O(4) quantum rotors on the breathing pyrochlore lattice

Each site of the infinite breathing pyrochlore lattice (up and down tetrahedra share corners) has a unit vector n with 4 components, whose squared angular momentum L² has levels l(l + 2). A site has 3 up bonds and 3 down bonds.
H = ½ Σ L_i² − 4 Σ_up n_i·n_j − 8 Σ_down n_i·n_j.
Bound the ground-state energy per site, e.

Bounds are rounded outwards (lower ones down, upper ones up). Gaps come from the printed bounds.

Write the coupling as −18n·γn, where the matrix γ has 1/9 on up bonds and 2/9 on down bonds. Then −1 ≤ γ ≤ 1, and dropping L² gives e ≥ −18. Next give each bond the share |γ_ij| of its ends' kinetic energy. Its ground state is rotation invariant, and there it is |γ_ij| times the pendulum L² − 36 cos θ, with cos θ = n_i·n_j, which is tridiagonal on the zonal harmonics C_l, since cos θ C_l = ((l + 2)C_(l+1) + l C_(l−1))/(2l + 2). Its off-diagonal entries are negative, so putting any positive numbers in place of the C_l bounds it by the least ratio of a row's value to its C_l. Successive ratios C_l/C_(l−1) = 0.683, 0.534, 0.422, 0.338, 0.274, 0.228, 0.234, 1, 1, … give at least −24.61. The shares add up to ½ per site, so e ≥ −12.305.

Completing a square gives L_i² ≥ div F_i − F_i² for any tangent field F_i. For a matrix B = b(γ), let F_i be the part of (Bn)_i tangent to the sphere, and s = n_i·(Bn)_i. Then L_i² ≥ 3(B_ii − s) + s² − (Bn)_i², and s² − 3s ≥ −9/4. What is left of H is a quadratic form in unit vectors, which its extreme eigenvalue bounds, so
e ≥ (3/2) tr b − 9/8 − ½ max(b² + 36γ),
with the trace taken per site and the maximum over −1 ≤ γ ≤ 1. Closed walks, with steps u = 1/9 and v = 2/9, give tr γ² = 3u² + 3v² = 5/27, tr γ³ = 6u³ + 6v³ = 2/27, tr γ⁴ = 21u⁴ + 36u²v² + 21v⁴ = 167/2187, tr γ⁵ = 60u⁵ + 90u³v² + 90u²v³ + 60v⁵ = 340/6561 and tr γ⁶ = 183u⁶ + 459u⁴v² + 228u³v³ + 459u²v⁴ + 183v⁶ ≈ 0.0431, while tr γ = 0.
b = 4.66 − 3.86γ has tr b = 4.66 and b² + 36γ = 21.7156 + 0.0248γ + 14.8996γ² ≤ 36.64, so e ≥ −12.455.
b = 5.95 − 3.55γ − 2.12γ² has tr b ≈ 5.55741 and b² + 36γ = 35.4025 − 6.245γ − 12.6255γ² + 15.052γ³ + 4.4944γ⁴ ≤ 36.079, so e ≥ −10.829.
b = 6 − 3.13γ − 1.63γ² − 0.98γ³ has tr b ≈ 5.62556 and b² + 36γ = 36 − 1.56γ − 9.7631γ² − 1.5562γ³ + 8.7917γ⁴ + 3.1948γ⁵ + 0.9604γ⁶ ≤ 36.068, so e ≥ −10.721.
The spherical model's b = √(36 − 36γ) has tr b ≥ 5.7888 by Gauss quadrature, so e ≥ −10.442, which is the spin-wave energy less 9/8.

From above, independent rotors with |ψ|² = exp(κ cos θ) have ⟨cos θ⟩ = m(κ) = I₂(κ)/I₁(κ) and energy (3/8)κm − 18m². At κ = 11, m = 0.86706 and e ≤ −9.955. If |ψ|² is the distribution of the directions of correlated Gaussian vectors, the bound is only −8.555.

The table collects the lower bounds, by the degree of b. Gaps to −9.955 are relative to the best trial state's zero-point energy, −9.955 + 18 = 8.045.
method | e ≥ | gap | seconds
single bonds | −12.305 | 29% | –
degree 1 | −12.455 | 31% | 0.005
degree 2 | −10.829 | 11% | 0.008
degree 3 | −10.721 | 9.5% | 0.01
degree 5 | −10.499 | 6.8% | 0.02
degree 8 | −10.453 | 6.2% | 0.1
square root | −10.442 | 6.1% | 0.1
So −10.442 ≤ e ≤ −9.955. Second-order perturbation theory gives −(3/2 × 16 + 3/2 × 64)/12 ≈ −10.000, which isn't excluded. Spin waves give −18 + 3/2 × 5.789 ≈ −9.32, above a trial state.

With N components, the coupling scaled as N(N − 1), and the better lower bound's gap relative to the size of the upper bound:
N | factor | e ≥ (bonds) | e ≥ (square root) | e ≤ | state | gap
2 | 1/6 | −2.168 | −1.944 | −1.835 | product | 5.9%
3 | 1/2 | −6.261 | −5.407 | −5.140 | product | 5.2%
5 | 5/3 | −20.31 | −17.06 | −16.28 | product | 4.8%
9 | 6 | −71.90 | −59.29 | −56.77 | product | 4.4%
16 | 20 | −237.59 | −193.97 | −186.05 | product | 4.3%
32 | 248/3 | −976.05 | −792.32 | −774.70 | Gaussian | 2.3%